Completing the square for H₅⁴⁺ as a piece of the face-centred cubic lattice

Nuclei 1–5, each of charge 1, are fixed at (0,0,1), (0,1,0), (1,1,1), (1,2,2) and (2,2,1), in units of 4/√2. An electron in ℝ³, at distances r₁, …, r₅ from them, has H = −½Δ − 1/r₁ − … − 1/r₅ in atomic units. We bound its ground energy E from below by an inequality that holds point by point.

Bounds are rounded outwards (lower ones down, upper ones up), and the proved floor on W also leaves a small margin. Gaps, and the percentages of them closed, come from the printed numbers.

For any real vector field F, ‖∇ψ + Fψ‖² ≥ 0 shows that E is at least the infimum of W = V + ½div F − ½|F|², V being H's potential. With unit vectors uᵢ pointing away from the nuclei, div uᵢ = 2/rᵢ. So F = u₁ + u₂ + u₃ + u₄ + u₅ cancels V exactly, but reaches |F| = 5 far away and proves only E ≥ −12.5.

The point group C₂ makes the sites within {1,5} and {2,4} equivalent. The distances are
site | to 1 | to 2 | to 3 | to 4 | to 5
1 | 0 | 4 | 4 | 6.93 | 8
2 | 4 | 0 | 4 | 6.93 | 6.93
3 | 4 | 4 | 0 | 4 | 4

Keep those cusps but let F = Σ fᵢuᵢ weaken with tᵢ = rᵢ/(rᵢ + 4). Then V + ½div F = Σ [(fᵢ − Zᵢ)/rᵢ + ½uᵢ·∇fᵢ], Zᵢ being the charges. Tuning the coefficients, and then searching among round ones nearby, gives
f₁ = 1 − 4t₁ − 4.2t₁² + t₁t₂ + 1.7t₁t₃ + 0.7t₁t₄ + t₁t₅,
f₂ = 1 − 1.3t₂ − 1.9t₂² + 0.8t₂t₁ + 0.9t₂t₃ − 0.1t₂t₄,
f₃ = 1 − 0.9t₃ + 0.1t₃² + 2.2t₃(t₁+t₅) + 2t₃(t₂+t₄),
and the others by symmetry. Far away every t is 1, so Σ fᵢ = 2×(−2.8) + 2×(−0.6) + 8.6 = 1.8 and W = −1.62. At some nearer points, in floating point, with W from the two rounded columns before it:
point | all tᵢ | all fᵢ | V + ½div F | ½F² | W
centroid | 0.50 0.48 0.17 0.48 0.50 | −1.28 0.19 1.54 0.19 −1.28 | −1.198 | 0.421 | −1.619
midway 1–2 | 0.33 0.33 0.46 0.62 0.64 | −0.07 0.56 2.49 0.01 −2.04 | −1.242 | 0.148 | −1.390
midway 2–3 | 0.46 0.33 0.33 0.57 0.57 | −0.89 0.56 2.07 0.05 −1.60 | −1.255 | 0.070 | −1.325
midway 1–3 | 0.33 0.46 0.33 0.57 0.60 | −0.12 0.22 2.08 0.06 −1.84 | −1.269 | 0.111 | −1.380
midway 1–4 | 0.46 0.53 0.33 0.46 0.57 | −0.84 0.11 2.13 0.31 −1.58 | −1.114 | 0.494 | −1.608
At a nucleus W stays finite, but can depend on the direction of approach: −1.55 ± 0.08 at 1, −1.60 ± 0.03 at 2 and −1.55 ± 0.01 at 3. The lowest value that a search finds is −1.640, at the distances 4.1, 4.6, 1.1, 4.6, 4.1 from the nuclei. Points prove nothing between them, so interval arithmetic covers space, up to symmetry, with about 300000 boxes, and proves W ≥ −1.65 in all of them and beyond. Hence E ≥ −1.65.

W is concave in the coefficients, so tuning them is a convex problem. The proved floors below come from unrounded coefficients, tuned with a penalty on their size and a margin far away to spare boxes; the last column is the optimum without those, on sample points and uncertified. If ten million boxes give no proof, the penalty is raised, and the table counts only the last try. Gaps are measured from the top of −1.530 ≤ E ≤ −1.514, which 11 Sturmian shells give in 1.8 s.
terms in fᵢ | coefficients | E ≥ | gap/(−E) | boxes | time | optimum
tᵢ | 3 | −2.49 | 64% | 4000 | 0.4 s | −2.45
up to tᵢ² | 6 | −2.29 | 51% | 200000 | 0.7 s | −2.26
up to tᵢ⁴ | 12 | −1.69 | 12% | 200000 | 1.1 s | −1.66
up to tᵢ², tᵢtⱼ | 16 | −1.612 | 6.5% | 5000000 | 28 s | −1.610
up to tᵢ³, tᵢtⱼ | 19 | −1.605 | 6.0% | 1000000 | 10 s | −1.602
up to tᵢ⁴, tᵢtⱼ, tᵢ²tⱼ, tᵢtⱼ² | 42 | −1.552 | 2.5% | 8000000 | 50 s | −1.544

From the optimum −2.26, two more powers of tᵢ close 80% of the gap, and the products tᵢtⱼ instead close 87%. Leaving out one product and its symmetric partners lowers the optimum −1.610 to −1.657 for t₂t₃ (4 apart) and −1.648 for t₁t₃ (4 apart), but widens the fourth row's optimal gap by under a fifth for t₁t₂ (4 apart), t₁t₄ (6.93 apart), t₁t₅ (8 apart) or t₂t₄ (6.93 apart).